A strict-correlation bound on the ground state of three electrons hopping on 5 sites of a simple cubic lattice

A finite lattice model has three spin-polarized electrons, at most one per site. The sites are A (0,0,0), B (1,0,0), C (1,1,0), D (1,0,1), E (1,1,1). The Coulomb pair energy 120/r is rounded to w = 120, 85, 69 at squared distances r² = 1, 2, 3. A trap 36r² around B gives the rounded site energies v = A 36, B 0, C 36, D 36, E 72. With n_i counting the particles on site i, the Hamiltonian is Ĥ = T + Σ v_i n_i + W, where W is the total repulsion and T hops with amplitude −t = −5 along the bonds AB, BC, BD, CE, DE. E₀ is its lowest eigenvalue.

Bounds are rounded outwards (lower ones down, upper ones up). Gaps come from the printed numbers.

The pair energies are
    B   C   D   E
A 120  85  85  69
B     120 120  85
C          85 120
D             120

Upper bounds. Without hopping, the best configuration (list of occupied sites) is ACD, with repulsion 85 + 85 + 85 = 255 and site energy 108, so E₀ ≤ 363. A trial vector from diagonalizing 10 states gives E₀ ≤ 360.08, with ⟨n⟩ = A 0.98, B 0.05, C 0.98, D 0.98, E 0.01. Gaps are relative to the 2.92 that hopping gains.

Lower bounds. For any potential u, Ĥ = (T + Σ (v_i + u_i) n_i) + (W − Σ u_i n_i). The first part describes free fermions, and is at least the sum of its lowest filled levels, which are rounded down here. The second is classical, and is at least its minimum over the 10 configurations.
1. Take u = 0. The filled levels sum to −2.00 + 35.32 + 36.00 = 69.32. The classical minimum is 255, at ACD. So E₀ ≥ 324.32 (gap 1225%).
2. Take u = −v, which leaves bare hopping. The filled levels sum to −10.68 − 3.32 + 0.00 = −14.00. The classical minimum is 255 + 108 = 363, at ACD. So E₀ ≥ 349.00 (gap 379%).
3. Take the mean field of the trial occupations, Σ_{j≠i} w_ij ⟨n_j⟩, rounded and shifted: u = (0, 181, 1, 1, 134). The filled levels sum to 35.73 + 36.45 + 37.00 = 109.18. The classical minimum is 274 − 315 = −41, at ABE. So E₀ ≥ 68.18 (gap 9997%).
4. Maximize over u, which is Kohn–Sham theory with the strictly correlated functional, and round: u = (1, 71, 26, 26, 0). The filled levels sum to 36.23 + 55.86 + 62.00 = 154.09. The classical minimum is 274 − 72 = 202, at ABE (tied with ACD and BCD). So E₀ ≥ 356.09 (gap 137%).

Before u is rounded, mixtures of the free ground states and of the classical minima share one density, A 0.98, B 0.15, C 0.86, D 0.86, E 0.14 (uncertified; rounding makes them total 2.99). The determinant of the filled levels is itself a trial state, with energy at most 365.8, which is worse than not hopping at all. The gap of 3.99 has two sources: the trial vector lies 2.48 above step 4's sum of levels and 1.51 above its classical minimum. Six of the vector's likeliest configurations are
configuration | repulsion W | Σu | W − Σu above its minimum | probability
ACD | 85 + 85 + 85 = 255 | 53 | 0 | 0.933
BCD | 120 + 120 + 85 = 325 | 123 | 0 | 0.018
ABC | 120 + 85 + 120 = 325 | 98 | 25 | 0.017
ABD | 120 + 85 + 120 = 325 | 98 | 25 | 0.017
ACE | 85 + 69 + 120 = 274 | 27 | 45 | 0.0072
ADE | 85 + 69 + 120 = 274 | 27 | 45 | 0.0072

Changing the hopping, with u optimized anew and each gap relative to that hopping's gain:
t | E₀ ≥, with u = 0 | E₀ ≥, best u | E₀ ≤ | gap
2 | 326.5 | 361.431 | 362.507 | 218%
5 | 324.3 | 356.09 | 360.08 | 137%
8 | 320.5 | 349.72 | 356.06 | 91%
20 | 296.3 | 321.34 | 332.17 | 35%
80 | 136.2 | 165.79 | 175.86 | 5.4%
200 | −197.8 | −165.05 | −156.28 | 1.7%